An atom without the Pauli principle: 4 bosons around a charge 4

In atomic units and in the continuum, four bosons of unit mass around a fixed charge 4 have H = Σ (pᵢ²/2 − 4/rᵢ) + Σ 1/rᵢⱼ, with six pairs. Bound the lowest energy E.

Final and intermediate bounds are rounded outwards (lower ones down, upper ones up). Gaps and percentages come from the printed numbers.

1. No repulsion. All 4 can be in 1s, so E ≥ −4·4²/2 = −32.

2. Pair projections. Let Pᵢ project particle i on e^(−4r), outside which its energy is at least −2. Two particles in e^(−4r) have ⟨r₁₂⟩ = 35/64, so by Cauchy–Schwarz 1/rᵢⱼ ≥ (64/35)PᵢPⱼ. With n = Σ Pᵢ,
H ≥ −8 − 6n + (32/35)n(n − 1).
Raising n lowers this while n < 105/32, so the worst n is 4: E ≥ −8 − 24 + 384/35 = −736/35 ≥ −21.03.

3. Onsager's inequality with a fitted potential. The kernel (1 − e^(−μr))/r < 1/r is positive definite, and completing its square about a potential u(r)/r with u(0) = 0 gives Σ 1/rᵢⱼ ≥ Σ u(rᵢ)/rᵢ − ½∫(u′² + u″²/μ²)dr − 2μ. Choose a positive orbital φ with the cusp 4, and read off the Φ = u/r that makes it the ground state of p²/2 − 4/r + Φ. The rows are at and near φ's optimized power.
For φ = y·e^(−3r) with y = 1/(1 + r), the level is −4.5 and Φ = 4y + y². Then u′ = 3y² + 2y³, u″ = −(6y³ + 6y⁴) and dr = −dy/(y²), so
∫u′² = (3²/3 + 3 + 0.8·1²) = 6.8, ∫u″² = (0.8·3² + 4·3 + 36·1²/7) ≤ 24.35,
and μ = 2.3 gives E ≥ −4·4.5 − 6.8/2 − 24.35/(2·2.3²) − 4.6 ≥ −28.31.
For φ = y²·e^(−2.6r) with y = 1/(1 + 0.7r), the level is −3.38 and Φ = 4.62y + 1.47y². Then u′ = 3.15y² + 2.94y³, u″ = −0.7(6.3y³ + 8.82y⁴) and dr = −dy/(0.7y²), so
∫u′² = (3.15²/3 + 3.15·1.47 + 0.8·1.47²)/0.7 ≤ 13.81, ∫u″² = 0.7·(0.8·3.15² + 4·3.15·1.47 + 36·1.47²/7) ≤ 26.31,
and μ = 2.4 gives E ≥ −4·3.38 − 13.81/2 − 26.31/(2·2.4²) − 4.8 ≥ −27.51.
For φ = y⁴·e^(−1.6r) with y = 1/(1 + 0.6r), the level is −1.28 and Φ = 5.28y + 3.6y². Then u′ = 1.68y² + 7.2y³, u″ = −0.6(3.36y³ + 21.6y⁴) and dr = −dy/(0.6y²), so
∫u′² = (1.68²/3 + 1.68·3.6 + 0.8·3.6²)/0.6 ≤ 28.93, ∫u″² = 0.6·(0.8·1.68² + 4·1.68·3.6 + 36·3.6²/7) ≤ 55.87,
and μ = 3 gives E ≥ −4·1.28 − 28.93/2 − 55.87/(2·3²) − 6 ≥ −28.69.

4. A trial state. All 4 in e^(−ζr), where ⟨1/r₁₂⟩ = 5ζ/8, have ⟨H⟩ = 2ζ² − 16ζ + 15ζ/4. At ζ = 49/16, E ≤ −4·(49/16)²/2 = −2401/128 ≤ −18.75.

Result: −21.03 ≤ E ≤ −18.75. Relative to the trial energy's rise above step 1, 13.25, the gaps are 17.2% (pair projections) and 66.1% (Onsager, fitted orbital). The best product state has −19.02 (uncertified), 2.01 above the lower bound and 0.27 below the upper. For the power 2, the terms in μ come to about 7.08, or 80.8% of that bound's gap of 8.76.

Second case. Four bosons of unit mass around a fixed charge 5 have H = Σ (pᵢ²/2 − 5/rᵢ) + Σ 1/rᵢⱼ, with six pairs.

1. No repulsion. All 4 can be in 1s, so E ≥ −4·5²/2 = −50.

2. Pair projections. Let Pᵢ project particle i on e^(−5r), outside which its energy is at least −25/8. Two particles in e^(−5r) have ⟨r₁₂⟩ = 7/16, so by Cauchy–Schwarz 1/rᵢⱼ ≥ (16/7)PᵢPⱼ. With n = Σ Pᵢ,
H ≥ −25/2 − 75n/8 + (8/7)n(n − 1).
Raising n lowers this while n < 525/128, so the worst n is 4: E ≥ −25/2 − 75/2 + 96/7 = −254/7 ≥ −36.29.

3. Hulthén screening. With v = δ/(e^(δr) − 1), 4 bosons in the potential −5v have at least S = −2(5 − δ/2)² = −50 + 10δ − δ²/2. A cloud with potential Q(1/r − v) turns p²/2 − 5/r into Q/5 of the screened operator plus 1 − Q/5 of the bare one, and each is filled separately. The kernel w = 1/r − v has a positive Fourier transform (Mathieu's inequality), and w(0) = δ/2. So the w-energy of 4 unit charges and a central −Q, self-energies included, isn't negative: Σ 1/rᵢⱼ ≥ QΣ w(rᵢ) − (4 + Q²)δ/4. The rows show the best Q from a scan of integers, and a few others.
Q = 2: E ≥ (2/5)S − (3/5)·50 − (4/4 + 4/4)δ ≥ −50 + 2δ − 0.2δ², at least −45 for δ = 5.
Q = 3: E ≥ (3/5)S − (2/5)·50 − (4/4 + 9/4)δ ≥ −50 + 2.75δ − 0.3δ², at least −43.70 for δ = 4.6.
Q = 4: E ≥ (4/5)S − (1/5)·50 − (4/4 + 16/4)δ ≥ −50 + 3δ − 0.4δ², at least −44.38 for δ = 3.8.

4. Onsager's inequality with a fitted potential. The kernel (1 − e^(−μr))/r < 1/r is positive definite, and completing its square about a potential u(r)/r with u(0) = 0 gives Σ 1/rᵢⱼ ≥ Σ u(rᵢ)/rᵢ − ½∫(u′² + u″²/μ²)dr − 2μ.
For φ = y^0.7·e^(−4.09r) with y = 1/(1 + 1.3r), the level is −8.36405 and Φ = 4.9049y + 1.00555y². Then u′ = 3.89935y² + 2.0111y³, u″ = −1.3(7.7987y³ + 6.0333y⁴) and dr = −dy/(1.3y²), so
∫u′² = (3.89935²/3 + 3.89935·1.00555 + 0.8·1.00555²)/1.3 ≤ 7.538, ∫u″² = 1.3·(0.8·3.89935² + 4·3.89935·1.00555 + 36·1.00555²/7) ≤ 42.97,
and μ = 3 gives E ≥ −4·8.36405 − 7.538/2 − 42.97/(2·3²) − 6 ≥ −45.62.
For φ = y^1.4·e^(−3.6r) with y = 1/(1 + r), the level is −6.48 and Φ = 6.44y + 1.68y². Then u′ = 4.76y² + 3.36y³, u″ = −(9.52y³ + 10.08y⁴) and dr = −dy/(y²), so
∫u′² = (4.76²/3 + 4.76·1.68 + 0.8·1.68²) ≤ 17.81, ∫u″² = (0.8·4.76² + 4·4.76·1.68 + 36·1.68²/7) ≤ 64.63,
and μ = 3 gives E ≥ −4·6.48 − 17.81/2 − 64.63/(2·3²) − 6 ≥ −44.42.
For φ = y³·e^(−3.2r) with y = 1/(1 + 0.6r), the level is −5.12 and Φ = 6.84y + 2.16y². Then u′ = 4.68y² + 4.32y³, u″ = −0.6(9.36y³ + 12.96y⁴) and dr = −dy/(0.6y²), so
∫u′² = (4.68²/3 + 4.68·2.16 + 0.8·2.16²)/0.6 ≤ 35.24, ∫u″² = 0.6·(0.8·4.68² + 4·4.68·2.16 + 36·2.16²/7) ≤ 49.18,
and μ = 3 gives E ≥ −4·5.12 − 35.24/2 − 49.18/(2·3²) − 6 ≥ −46.84.

5. A trial state. All 4 in e^(−ζr), where ⟨1/r₁₂⟩ = 5ζ/8, have ⟨H⟩ = 2ζ² − 20ζ + 15ζ/4. At ζ = 65/16, E ≤ −4·(65/16)²/2 = −4225/128 ≤ −33.00.

Result: −36.29 ≤ E ≤ −33.00. Relative to the trial energy's rise above step 1, 17, the gaps are 19.4% (pair projections), 62.9% (Onsager, Hulthén cloud) and 67.2% (Onsager, fitted orbital). The best product state has −33.26 (uncertified). For the power 1.4, the terms in μ come to about 9.59, or 84.0% of that bound's gap of 11.42.

Third case. Four bosons of unit mass around a fixed charge 6 have H = Σ (pᵢ²/2 − 6/rᵢ) + Σ 1/rᵢⱼ, with six pairs.

1. No repulsion. All 4 can be in 1s, so E ≥ −4·6²/2 = −72.

2. Pair projections. Let Pᵢ project particle i on e^(−6r), outside which its energy is at least −9/2. Two particles in e^(−6r) have ⟨r₁₂⟩ = 35/96, so by Cauchy–Schwarz 1/rᵢⱼ ≥ (96/35)PᵢPⱼ. With n = Σ Pᵢ,
H ≥ −18 − 27n/2 + (48/35)n(n − 1).
Raising n lowers this while n < 315/64, so the worst n is 4: E ≥ −18 − 54 + 576/35 = −1944/35 ≥ −55.55.

3. Onsager's inequality with a fitted potential. The kernel (1 − e^(−μr))/r < 1/r is positive definite, and completing its square about a potential u(r)/r with u(0) = 0 gives Σ 1/rᵢⱼ ≥ Σ u(rᵢ)/rᵢ − ½∫(u′² + u″²/μ²)dr − 2μ.
For φ = y^0.6·e^(−5.04r) with y = 1/(1 + 1.6r), the level is −12.7008 and Φ = 6.3744y + 1.2288y². Then u′ = 5.1456y² + 2.4576y³, u″ = −1.6(10.2912y³ + 7.3728y⁴) and dr = −dy/(1.6y²), so
∫u′² = (5.1456²/3 + 5.1456·1.2288 + 0.8·1.2288²)/1.6 ≤ 10.23, ∫u″² = 1.6·(0.8·5.1456² + 4·5.1456·1.2288 + 36·1.2288²/7) ≤ 86.79,
and μ = 3.5 gives E ≥ −4·12.7008 − 10.23/2 − 86.79/(2·3.5²) − 7 ≥ −66.47.
For φ = y^1.1·e^(−4.68r) with y = 1/(1 + 1.2r), the level is −10.9512 and Φ = 7.7616y + 1.6632y². Then u′ = 6.0984y² + 3.3264y³, u″ = −1.2(12.1968y³ + 9.9792y⁴) and dr = −dy/(1.2y²), so
∫u′² = (6.0984²/3 + 6.0984·1.6632 + 0.8·1.6632²)/1.2 ≤ 20.63, ∫u″² = 1.2·(0.8·6.0984² + 4·6.0984·1.6632 + 36·1.6632²/7) ≤ 101.5,
and μ = 4 gives E ≥ −4·10.9512 − 20.63/2 − 101.5/(2·4²) − 8 ≥ −65.30.
For φ = y²·e^(−4.4r) with y = 1/(1 + 0.8r), the level is −9.68 and Φ = 8.32y + 1.92y². Then u′ = 6.4y² + 3.84y³, u″ = −0.8(12.8y³ + 11.52y⁴) and dr = −dy/(0.8y²), so
∫u′² = (6.4²/3 + 6.4·1.92 + 0.8·1.92²)/0.8 ≤ 36.12, ∫u″² = 0.8·(0.8·6.4² + 4·6.4·1.92 + 36·1.92²/7) ≤ 80.71,
and μ = 3.4 gives E ≥ −4·9.68 − 36.12/2 − 80.71/(2·3.4²) − 6.8 ≥ −67.08.

4. A trial state. All 4 in e^(−ζr), where ⟨1/r₁₂⟩ = 5ζ/8, have ⟨H⟩ = 2ζ² − 24ζ + 15ζ/4. At ζ = 81/16, E ≤ −4·(81/16)²/2 = −6561/128 ≤ −51.25.

Result: −55.55 ≤ E ≤ −51.25. Relative to the trial energy's rise above step 1, 20.75, the gaps are 20.7% (pair projections) and 67.7% (Onsager, fitted orbital). The best product state has −51.51 (uncertified). For the power 1.1, the terms in μ come to about 11.17, or 79.5% of that bound's gap of 14.05.